Zero-point energy of ICP with the exact kinetic energy

In ICP, let ρ₁ and ρ₂ be the vectors from the central C to I and P, in units of 1.997 and 1.546 Å, and θ the angle between them. Put uᵢ = 1/|ρᵢ|, zᵢ = 1 − uᵢ and d = cos θ + 1. With the commonest isotopes and the centre of mass removed, in cm⁻¹,

H = −0.03331∇₁² − 0.2277∇₂² − (0.5935∇₁ + 0.7667∇₂)² + V₁ + V₂ + (0.03331u₁² + 0.2277u₂²)(61800d − 3100d²) + W,
V₁ = 322000z₁² − 442000z₁³ + 20000000z₁⁶,
V₂ = 546000z₂² − 440000z₂³ + 4000000z₂⁶,
W = 25000z₁z₂.

The potential was fitted to B3LYP/def2-TZVPP gradients near equilibrium, except for the sixth powers, which were added to keep each Vᵢ above most of its quadratic term. The rounded numbers define H. Bound the lowest of its levels E₀ ≤ E₁ ≤ … with zero angular momentum. All claims are about this model, not about experiment.

Bounds, including any figure marked "at least", are rounded outwards (lower ones down, upper ones up), and the coefficients of inequalities in the safe direction. Gaps and percentages come from the printed bounds.

Three steps lead to a solvable operator below H. The term with the sum of gradients is the central C atom's kinetic energy, which is nonnegative and is dropped. By Sturm's theorem V₁ ≥ 263000z₁² and V₂ ≥ 446000z₂². And completing squares, 25000z₁z₂ ≥ −17700z₁² − 8830z₂².

At zero angular momentum ψ depends only on the lengths ρᵢ and on c = cos θ, and on ρ₁ρ₂ψ each −∇ᵢ² acts as −∂²/∂ρᵢ² + uᵢ²L², with L² = −∂_c(1 − c²)∂_c. What is left therefore separates, since both bonds see the same angular operator L² + 61800d − 3100d². Its lowest levels λ are at least 351.01 and 1052.85, as found in Legendre polynomials with the potential among high degrees replaced by its minimum.

Each bond is then a Kratzer problem k(−∂²/∂ρ² + λu²) + Dz², with levels D(1 − g/n²) for g = D/k and n = v + ½ + √(g + λ + ¼), v = 0, 1, …. For C–I, k = 0.03331 and D = 263000 − 17700 = 245300, so g ≈ 7364150 and the lowest has n − √g ≈ 0.564719 and an energy of at least 102.06. For C–P, k = 0.2277 and D = 446000 − 8830 = 437170, so g ≈ 1919940 and the lowest has n − √g ≈ 0.626746 and an energy of at least 395.21. Adding the two bonds' energies at the same λ, for quanta (v₁, v₂, angular), gives E₀ ≥ 497.27 from (0, 0, 0), E₁ ≥ 677.84 from (1, 0, 0), E₂ ≥ 680.15 from (0, 0, 1) and E₃ ≥ 858.22 from (2, 0, 0) (200 ms).

That bound on E₀ is 674 under the best upper bound below, or 58% of E₀. In the best trial state below (uncertified), the central atom's kinetic energy accounts for 415 of it, the lowered stretching curves for 83 and the cross terms for 7; the other 169 is gained by relaxing the state.

Temple's inequality needs a bound on E₁ above E₀ ≈ 1170.9, and 677.84 is below it. Call the separable operator H₀. The levels of H₀ + t(H − H₀) rise with t, so a lower bound at one t holds at all larger t, and for H. If at some t a level's Ritz value is under the known bound on the next, Lehmann's method bounds that level and all lower ones from below. Starting from the separable state (6, 0, 0), with 520 functions (26 s):

t | known | Ritz value of the level beneath, at this t | new bounds
0.02 | E₂₇ ≥ 1577.73 | 1565.7 | E₂₆ ≥ 1563.3, E₁₈ ≥ 1490.1
0.06 | E₁₈ ≥ 1490.1 | 1475.0 | E₁₇ ≥ 1474.7, E₁₁ ≥ 1426.8
0.12 | E₁₁ ≥ 1426.8 | 1396.0 | E₁₀ ≥ 1395.8, E₆ ≥ 1352.7
0.24 | E₆ ≥ 1352.7 | 1335.2 | E₅ ≥ 1335.2, E₃ ≥ 1290.4
0.48 | E₃ ≥ 1290.4 | 1270.6 | E₂ ≥ 1270.5
0.54 | E₂ ≥ 1270.5 | 1253.7 | E₁ ≥ 1253.4

Now take ρ₁^915.1 exp(−914ρ₁) ρ₂^818.9 exp(−818ρ₂) (1 − cos θ)^124 times a polynomial in ρ₁, ρ₂ and cos θ. All integrals are rational multiples of its norm (3.0 s). The Ritz energy ε is an upper bound, and with E₁ ≥ 1253.4 and the variance σ², Temple's lower bound is ε − σ²/(1253.4 − ε), provided that the denominator is positive.

degree | functions | ε | σ² | Temple's bound | gap/E₀
0 | 1 | 1276.8 | 164400 | no bound | –
2 | 10 | 1187.1 | 34540 | 666.1 | 44%
4 | 35 | 1173.8 | 8052 | 1072.6 | 8.6%
6 | 84 | 1171.4 | 1836 | 1148.9 | 1.9%
8 | 165 | 1171.0 | 404.9 | 1166.0 | 0.43%
10 | 286 | 1170.9 | 88.41 | 1169.7 | 0.10%

So 1169.7 ≤ E₀ ≤ 1170.9 for ICP. The harmonic frequencies of this H are 1444.87, 380.19, 260.97 and 260.97, and half their sum, 1173.5, is too high by at least 2.6. The best state has ⟨z₁⟩ = 0.00193, ⟨z₂⟩ = 0.00217 and ⟨d⟩ = 0.0081, uncertified.

Gaps and ratios use the printed bounds unless stated. Intermediate decimals and uncertified values are each rounded from full precision. The final lower bound is the row of degree 10.